Sum-rule bounds on the π polarizability of 2-borylaniline

2-Borylaniline, C₆H₈BN, is the planar ring C(NH₂)–C(BH₂)–CH–CH–CH–CH, numbered 1 to 6 in that order, with N7 on C1 and B8 on C2. The ring atoms lie on a circle in the yz plane, with z pointing from its centre to C1 and numbers increasing from +z towards +y, and outside bonds are radial (120° angles within substituents). It has C1–C2 = 1.45, C2–C3 = 1.42, C3–C4 = 1.39, C4–C5 = 1.40, C5–C6 = 1.39, C6–C1 = 1.41, C1–N7 = 1.36, C2–B8 = 1.53, N–H = 1.01, B–H = 1.19 and C–H = 1.09 Å. Ĥ is the Coulomb Hamiltonian of 8 π electrons (48 more are frozen) in 8 orbitals: π₁² π₂² π₃² π₄² of Hartree–Fock (RHF) in cc-pVDZ, and the 4 virtual π combinations closest to the STO-3G space. Its rounded integrals define a finite-basis problem, not the continuum one. Energies are in Eh, with totals counted from E(RHF) = −311.014 Eh. The Fock levels are π₁ −0.534 (34% on N7), π₂ −0.445 (36% on N7), π₃ −0.342 (28% on C2), π₄ −0.284 (29% on C4), π₅ 0.162 (44% on B8), π₆ 0.262 (31% on C1), π₇ 0.319 (39% on B8) and π₈ 0.485 (21% on C2). Percentages are uncertified weights of orbitals on atoms and, below, of vectors in excitations i → a of the RHF determinant (only the largest are listed).

ψ is the lowest of 1764 ¹A′ states (in Cs). An excited state n, at ω above it, has strength s = |⟨n|Y|ψ⟩|², where Y sums the electrons' coordinates. Bound α_yy = 2Σs/ω, and likewise α_zz, in atomic units, from the sums m_k = Σsωᵏ, which are expectation values in ψ, and a sharp floor under ω. Bounds are rounded outwards. Widths are taken from the printed bounds; other table entries, intermediate steps and diagnostics use unrounded values.

Y takes ψ into 1763 excited ¹A′ states, as 35% π₄ → π₅, 22% π₃ → π₆ and 18% π₃ → π₅. The lowest (68% π₄ → π₅) has ω ≥ Δ = 0.208. Both ψ and Δ come from an untimed diagonalization, and are then verified. The sums are m₀ = 6.03726, m₁ = 2.16708, m₂ = 0.856212 and m₃ = 0.378394. Putting every ω at Δ gives Unsöld's α_yy ≤ 2m₀/Δ = 12.075/0.208 ≈ 58.1. The mean is a₁ = m₁/m₀ = 0.35895, so by convexity α_yy ≥ 12.075/0.35895 ≈ 33.6. With the variance b₁² = m₂/m₀ − a₁² ≈ 0.01298, the worst case is a 2×2 matrix with elements a₁, b₁ and a* that has one level at Δ. That needs a* = 0.208 + 0.01298/(0.35895 − 0.208) ≈ 0.2940, so α_yy ≤ 12.075/(0.35895 − 0.01298/0.2940) ≈ 38.4. From m₃ the true element is a₂ ≈ 0.5481, and 12.075/(0.35895 − 0.01298/0.5481) ≈ 36.0 is a lower bound again. In general the sums through m_2k fix k Lanczos steps, and α_yy = 2m₀/(a₁ − b₁²/(a₂ − b₂²/…)). As the derivatives of 1/ω alternate in sign, this is too low when cut off after a_k (Gauss), and too high when closed by the a* that puts a pole at Δ (Radau):
k | a_k | b_k | a* | α_yy ≥ | ≤ | width/middle
1 | 0.3590 | 0.1139 | 0.2940 | 33.6 | 38.4 | 13%
2 | 0.5481 | 0.3133 | 0.5943 | 36.0 | 37.2 | 3.3%
3 | 0.8582 | 0.3328 | 0.6275 | 36.69 | 36.95 | 0.71%
4 | 1.117 | 0.4969 | 0.7123 | 36.816 | 36.885 | 0.19%
5 | 1.149 | 0.5808 | 0.9804 | 36.851 | 36.874 | 0.062%
6 | 1.564 | 0.7328 | 1.128 | 36.8622 | 36.8698 | 0.021%

The 6 steps take 21 ms. At k = 2, Gauss puts the rounded strengths 4.947 at 0.305 and 1.090 at 0.602, and Radau 1.543 at 0.208, 4.366 at 0.397 and 0.128 at 0.897. The uncertified spectrum's main lines are 0.976 at 0.209 (68% π₄ → π₅), 1.31 at 0.281 (43% π₃ → π₅) and 1.78 at 0.415 (37% π₃ → π₆). Radau's pole at Δ gives 40% of its bound, and the real level 25% of α_yy. The upper side has 24% of the unrounded slack. The oscillator strengths sum to 2m₁ = 4.33, against 8 active electrons.

Z takes ψ into 1763 excited ¹A′ states, as 34% π₄ → π₆, 27% π₃ → π₅ and 13% π₄ → π₇. The lowest (68% π₄ → π₅) has ω ≥ Δ = 0.208. Here m₀ = 6.433, so α_zz ≤ 12.87/0.208 ≈ 61.9, and then:
k | a_k | b_k | a* | α_zz ≥ | ≤ | width/middle
1 | 0.3837 | 0.08575 | 0.2498 | 33.5 | 36.4 | 8.3%
2 | 0.7175 | 0.3239 | 0.4323 | 34.44 | 34.94 | 1.4%
3 | 0.9204 | 0.4385 | 0.6019 | 34.62 | 34.76 | 0.40%
4 | 1.079 | 0.4851 | 0.7011 | 34.682 | 34.720 | 0.11%

By each table's last row, the difference α_yy − α_zz lies in [2.1422, 2.1878], and its sign is settled at k = 2. At a frequency ν < 0.208, 2/ω becomes 1/(ω − ν) + 1/(ω + ν). At k = 6, the ν² coefficient of α_yy lies in [444.9, 447.6], and α_yy(ν) in:
ν | k = 1 | k = 2 | k = 6
0.062 | [34.6, 40.8] | [37.4, 39.2] | [38.684, 38.707]
0.12 | [37.8, 50.3] | [42.0, 46.8] | [45.25, 45.43]
0.19 | [46.7, 148.4] | [56.8, 118.6] | [83.3, 98.1]